Handy–Bessis bounds for a symmetric top in the potential −5 cos²θ − 20 cos⁶θ, with M = 3 and K = −1

A symmetric top, whose axis is at an angle θ to a field, has H = J² + V with V = −5 cos²θ − 20 cos⁶θ. Energies are in units of the rotational constant B, and leave out the constant (A − B)K². The angular momentum is M = 3 about the field and K = −1 about the axis, and J is not truncated. Bound the lowest level of this sector, E₀.

Bounds, including derived ones, are rounded outwards (lower ones down, upper ones up). Widths and widening factors come from the printed numbers, and keep two significant digits.

Let z = cos θ, with a prime for d/dz. The lowest state has no node, so μₜ = ∫zᵗ Gψ dz, with G = (1 − z)² (1 + z), are the moments of a positive measure. For a test function Gh, (H − E)Gh = GR with
  R = (z² − 1)h″ + (8z + 2)h′ + (−20z⁶ − 5z² + 12 − E)h.
At E = E₀, ∫GRψ dz = 0. Taking h = zᵗ gives
  −20μₜ₊₆ − 5μₜ₊₂ + [(t + 3)(t + 4) − E]μₜ + 2tμₜ₋₁ − t(t − 1)μₜ₋₂ = 0
With μ₀ = 1, in terms of E, μ₁, μ₂, μ₃, μ₄ and μ₅,
  μ₆ = 0.6 − 0.05E − 0.25μ₂
  μ₇ = 0.1 + μ₁ − 0.05Eμ₁ − 0.25μ₃
  μ₈ = −0.1 + 0.2μ₁ + 1.5μ₂ − 0.05Eμ₂ − 0.25μ₄
  μ₉ = −0.3μ₁ + 0.3μ₂ + 2.1μ₃ − 0.05Eμ₃ − 0.25μ₅

Their Hankel matrix must be positive, also when weighted by 1 − z². For instance,
  μ₄μ₆ − μ₅² = 0.6μ₄ − 0.05Eμ₄ − 0.25μ₂μ₄ − μ₅² ≥ 0
Where that fails, some h has R > 0, which the integral above forbids at E₀. At E = 9.2,
  h = z⁶ − 0.3z⁴ − 0.2z³ + 0.34z² − 0.08z + 0.34
  h′ = 6z⁵ − 1.2z³ − 0.6z² + 0.68z − 0.08
  h″ = 30z⁴ − 3.6z² − 1.2z + 0.68
  R = −20z¹² + 6z¹⁰ + 4z⁹ − 11.8z⁸ + 1.6z⁷ + 75.5z⁶ + 13z⁵ − 45.74z⁴ − 8.56z³ + 7.772z² + 1.696z + 0.112
R is positive for −1 < z < 1, with minimum 0.024 at z ≈ −0.105. As h > 0 too, the local energy E + R/h exceeds E, and E₀ > 9.2 (Barta).
At E = 9.8,
  h = z⁸ + 0.5z⁷ − 0.3z⁵ + 0.3z⁴ − 0.1z³ + 0.316z² − 0.2z + 0.476
  h′ = 8z⁷ + 3.5z⁶ − 1.5z⁴ + 1.2z³ − 0.3z² + 0.632z − 0.2
  h″ = 56z⁶ + 21z⁵ − 6z³ + 3.6z² − 0.6z + 0.632
  R = −20z¹⁴ − 10z¹³ + 6z¹¹ − 11z¹⁰ − 0.5z⁹ + 115.88z⁸ + 71.6z⁷ − 60.02z⁶ − 39.16z⁵ + 9.28z⁴ + 6.18z³ − 0.1968z² − 0.176z + 0.0152
R is positive for −1 < z < 1, with minimum 9.8×10⁻⁴ at z ≈ −0.674. Also h > 0, so E₀ > 9.8.
At E = 13,
  h = −1
  h′ = 0
  h″ = 0
  R = 20z⁶ + 5z² + 1
R is positive for −1 < z < 1, term by term. Here h < 0, so the local energy E + R/h is below E, and E₀ < 13.
At E = 9.95,
  h = −z⁸ + z⁷ + 0.3z⁵ − z⁴ + 0.6z³ − z² + 0.8z − 1.747
  h′ = −8z⁷ + 7z⁶ + 1.5z⁴ − 4z³ + 1.8z² − 2z + 0.8
  h″ = −56z⁶ + 42z⁵ + 6z³ − 12z² + 3.6z − 2
  R = 20z¹⁴ − 20z¹³ − 6z¹¹ + 25z¹⁰ − 17z⁹ − 102.05z⁸ + 66.55z⁷ + 109.94z⁶ − 26.385z⁵ − 38.05z⁴ + 1.23z³ + 4.285z² + 0.44z + 0.01865
R is positive for −1 < z < 1, with minimum 0.0069 at z ≈ −0.0555. Here h < 0, so the local energy E + R/h is below E, and E₀ < 9.95.
The table has the best bounds found as more moments are used, each with an exactly checked h. Diagonalization guides the search for E. The interval's width is relative to the first excitation energy in this sector, E₁ − E₀ ≈ 6.82.

moments up to | matrix size | E₀ | width | seconds
z⁶ | 4 | [−13.1, 12.1] | 3.7 | 0.04
z⁸ | 5 | [0.3, 11.1] | 1.6 | 0.04
z¹⁰ | 6 | [7.2, 10.5] | 0.48 | 0.05
z¹² | 7 | [9.40, 10.08] | 0.10 | 0.05
z¹⁴ | 8 | [9.81, 9.936] | 0.018 | 0.06
z¹⁶ | 9 | [9.880, 9.901] | 0.0031 | 0.06
z²⁰ | 11 | [9.89273, 9.89313] | 5.9×10⁻⁵ | 0.09
z²⁴ | 13 | [9.8929550, 9.8929603] | 7.8×10⁻⁷ | 0.1
z²⁸ | 15 | [9.89295789, 9.89295795] | 8.8×10⁻⁹ | 0.2

With moments up to z¹²: leaving out the matrix weighted by 1 − z² widens the interval to [−334.2, 10.08], by a factor of 510.

Perturbation theory about the free top multiplies its lowest state by 1 + h₁ + h₂ + …, with
  h₁ = (−477z + 738z² − 144z³ + 320z⁴ − 88z⁵ + 440z⁶)/1716
Its partial sums, of the terms as rounded, compare with the best bounds on E₀ as follows.

order | energy term | sum | (sum − nearer bound)/(E₁ − E₀)
0 and 1 | 3027/286 ≈ 10.583916 | 10.583916 | 0.10
2 | ≈ −0.430393 | 10.153523 | 0.038
3 | ≈ −0.174742 | 9.978781 | 0.013
4 | ≈ −0.065292 | 9.913489 | 0.0030
5 | ≈ −0.019830 | 9.893659 | 1.0×10⁻⁴
6 | ≈ −0.003543 | 9.890116 | −4.2×10⁻⁴

Let E* be the lowest level for M = 4. With test functions (1 − z)^(5/2) (1 + z)^(3/2) h,
  R = (z² − 1)h″ + (10z + 2)h′ + (−20z⁶ − 5z² + 20 − E)h
  −20μₜ₊₆ − 5μₜ₊₂ + [(t + 4)(t + 5) − E]μₜ + 2tμₜ₋₁ − t(t − 1)μₜ₋₂ = 0
  μ₆ = 1 − 0.05E − 0.25μ₂
  μ₇ = 0.1 + 1.5μ₁ − 0.05Eμ₁ − 0.25μ₃
  μ₈ = −0.1 + 0.2μ₁ + 2.1μ₂ − 0.05Eμ₂ − 0.25μ₄
At E = 18.6,
  h = z⁶ − 0.1z³ + 0.4z² − 0.15z + 0.8
  h′ = 6z⁵ − 0.3z² + 0.8z − 0.15
  h″ = 30z⁴ − 0.6z + 0.8
  R = −20z¹² + 2z⁹ − 13z⁸ + 3z⁷ + 75.4z⁶ + 12.5z⁵ − 32z⁴ − 2.99z³ + 4.76z² + 0.49z + 0.02
R is positive for −1 < z < 1, with minimum 0.0076 at z ≈ −0.0508. Also h > 0, so E* > 18.6.
At E = 19.1,
  h = −z⁴ + 0.5z³ − z² + 0.6z − 3.4
  h′ = −4z³ + 1.5z² − 2z + 0.6
  h″ = −12z² + 3z − 2
  R = 20z¹⁰ − 10z⁹ + 20z⁸ − 12z⁷ + 73z⁶ − 2.5z⁵ − 47.9z⁴ + 7.45z³ + 9.1z² − 0.46z + 0.14
R is positive for −1 < z < 1, with minimum 0.11 at z ≈ −0.535. Here h < 0, so the local energy E + R/h is below E, and E* < 19.1.
Moments up to z²⁸ put E* in [18.84590566, 18.84590567], and E* − E₀ in [8.95294771, 8.95294778].